A bulk donor with uniaxial chiral spin–orbit coupling

In effective atomic units, H = ½p² + 0.2(σ_xp_x + σ_yp_y) + ½σ_zp_z − 1/r, with Pauli matrices σ. Enclose E, the lowest level with J_z = L_z + σ_z/2 = 5/2, in the 3D continuum.

Bounds are rounded outwards (lower ones down, upper ones up). Gaps and percentages come from the printed numbers.

Without the attraction, H₀ has the lowest band ½p² − √((0.2p_x)² + (0.2p_y)² + (½p_z)²). Its minimum is at |p| = 0.5, where the energy is E₀ = −0.5²/2 = −0.125.

Absorbing the coupling into a matrix gauge field costs at most (0.04 + 0.04 + 0.25)/2, so the diamagnetic inequality gives E ≥ −0.5 − 0.165 = −0.665. Giving 0.195p² to the attraction puts its lowest level in this sector, n = 3, at −(1/18)/0.39. Then the band of H₀ − 0.195p² starts at −0.5²/1.22 = −25/122. Together, E ≥ −0.34737. From above, the trial function r² e^(−λr) with nℓ, m, spin = 3d, 2, ↑ has ⟨H⟩ = 0.5λ² − (1/3)λ, and λ = 0.33 gives E ≤ −0.05555.

To prove E ≥ ε, show that H − ε has no negative eigenvalue. For a share t of the kinetic energy, write H − ε = [t(p² + λ²)/2 − 1/r] + W. The bracket is diagonal in the Sturmians, which are Coulomb functions with the common exponent λ and ⟨1/r⟩ = 1, here times i^ℓ. Its entries are tλn − 1, with n = radial nodes + ℓ + 1, so only the first few are negative. If W ≥ 0, then W ≥ WP(PWP)⁻¹PW for any projector P (Aronszajn), and with P on a few Sturmians that leaves a finite matrix. For one function φ, with w = ⟨s, Wφ⟩ on each Sturmian s, the determinant changes sign, so that one negative eigenvalue is lifted, if ⟨φ, Wφ⟩ + Σw²/(tλn − 1) < 0. Sturmians left out of a table have w = 0.

Take t = 0.34, λ = 0.8 and ε = −0.3. Then the band of H₀ − 0.17p² starts at −0.5²/1.32 = −25/132. That is at least ε + tλ²/2 = −0.1912, so W ≥ 0. For the single Sturmian φ with nℓ, m, spin = 3d, 2, ↑,
  Wφ = [1.584/r − 0.02 + 0.2(σ_xp_x + σ_yp_y) + ½σ_zp_z]φ.
The table has each operator's element between s and φ at λ = 1. By scaling, w is their sum with the weights −0.02/0.8 = −0.025, 0.2 and 0.5, plus 1.584 for s = φ.
s (nℓ, m, spin) | overlap | σ_xp_x + σ_yp_y | σ_zp_z | w | tλn − 1 | w²/(tλn − 1)
3d, 2, ↑ | 3 | 0 | 0 | 1.509 | −0.184 | −12.38
4d, 2, ↑ | −√6/2 | 0 | 0 | 0.03062 | 0.088 | 0.011
4f, 3, ↓ | 0 | −3 | 0 | −0.6000 | 0.088 | 4.091
4f, 2, ↑ | 0 | 0 | √6/2 | 0.6124 | 0.088 | 4.262
The last column and ⟨φ, Wφ⟩ = 1.509 add up to −2.5 < 0. That lifts the bracket's only negative entry, so E ≥ −0.3.

Now P takes all Sturmians with n ≤ N. The upper bound is Rayleigh–Ritz's in the same shells, with its own λ, and both are checked in interval arithmetic.
N | functions | λ | t | lower | upper | gap/binding | seconds, given λ
3 | 1 | 0.75 | 0.36 | −0.30 | −0.05 | 3.9 | 0.008
4 | 4 | 0.7 | 0.31 | −0.258 | −0.147 | 1.7 | 0.007
5 | 9 | 0.7 | 0.27 | −0.238 | −0.165 | 1.1 | 0.008
7 | 25 | 0.6 | 0.24 | −0.208 | −0.1834 | 0.38 | 0.01
9 | 49 | 0.6 | 0.205 | −0.1942 | −0.1881 | 0.095 | 0.02
12 | 100 | 0.6 | 0.19 | −0.18969 | −0.18934 | 0.0054 | 0.02
16 | 196 | 0.6 | 0.19 | −0.1894550 | −0.1894503 | 7.3e-5 | 0.04
22 | 400 | 0.6 | 0.19 | −0.1894523374 | −0.1894523320 | 8.4e-8 | 0.2
The binding energy obeys 0.0644523320 ≤ E₀ − E ≤ 0.0644523374, and relative gaps use its lower end. The earlier lower bounds fall short of the best upper one by 738% (diamagnetic inequality), 245% (shared kinetic energy) and 172% (one-function projection).

Perturbation theory from −1/18 adds −0.245 (ℓ = 3) at second order. Its total, −0.301, is below the best lower bound by 173% of the binding energy.

Keeping only the lowest angular momenta, at N = 16 and the same λ, with t searched afresh:
max ℓ | its weight in ψ at N = 22 (uncertified) | lower | upper
2 | 0.1425 | −0.31 | −0.05
3 | 0.2540 | −0.261 | −0.148
4 | 0.2393 | −0.237 | −0.166
5 | 0.1720 | −0.220 | −0.178
6 | 0.0997 | −0.208 | −0.1840

The best Ritz function's moments (uncertified), with the first trial's in brackets, are ⟨1/r⟩ ≈ 0.129 (0.110), ⟨r⟩ ≈ 9.04 (10.6), ⟨σ_xp_x + σ_yp_y⟩ ≈ −0.104 (0), ⟨σ_zp_z⟩ ≈ −0.459 (0) and ⟨σ_z⟩ ≈ 0.950 (1.00).

Other levels, bounded the same way:
sector | level | lower | upper | level − E ≥ | ≤
J_z = 1/2 | 1 | −0.651145 | −0.651133 | −0.461693 | −0.461680
J_z = 3/2 | 1 | −0.267297 | −0.267295 | −0.077845 | −0.077842

Varying a factor on the coupling:
factor | E₀ | binding at least | at most
0.3 | −0.01125 | 0.060951 | 0.060955
0.7 | −0.06125 | 0.064268 | 0.064272
1 | −0.125 | 0.064452 | 0.064453
1.4 | −0.245 | 0.064462 | 0.064467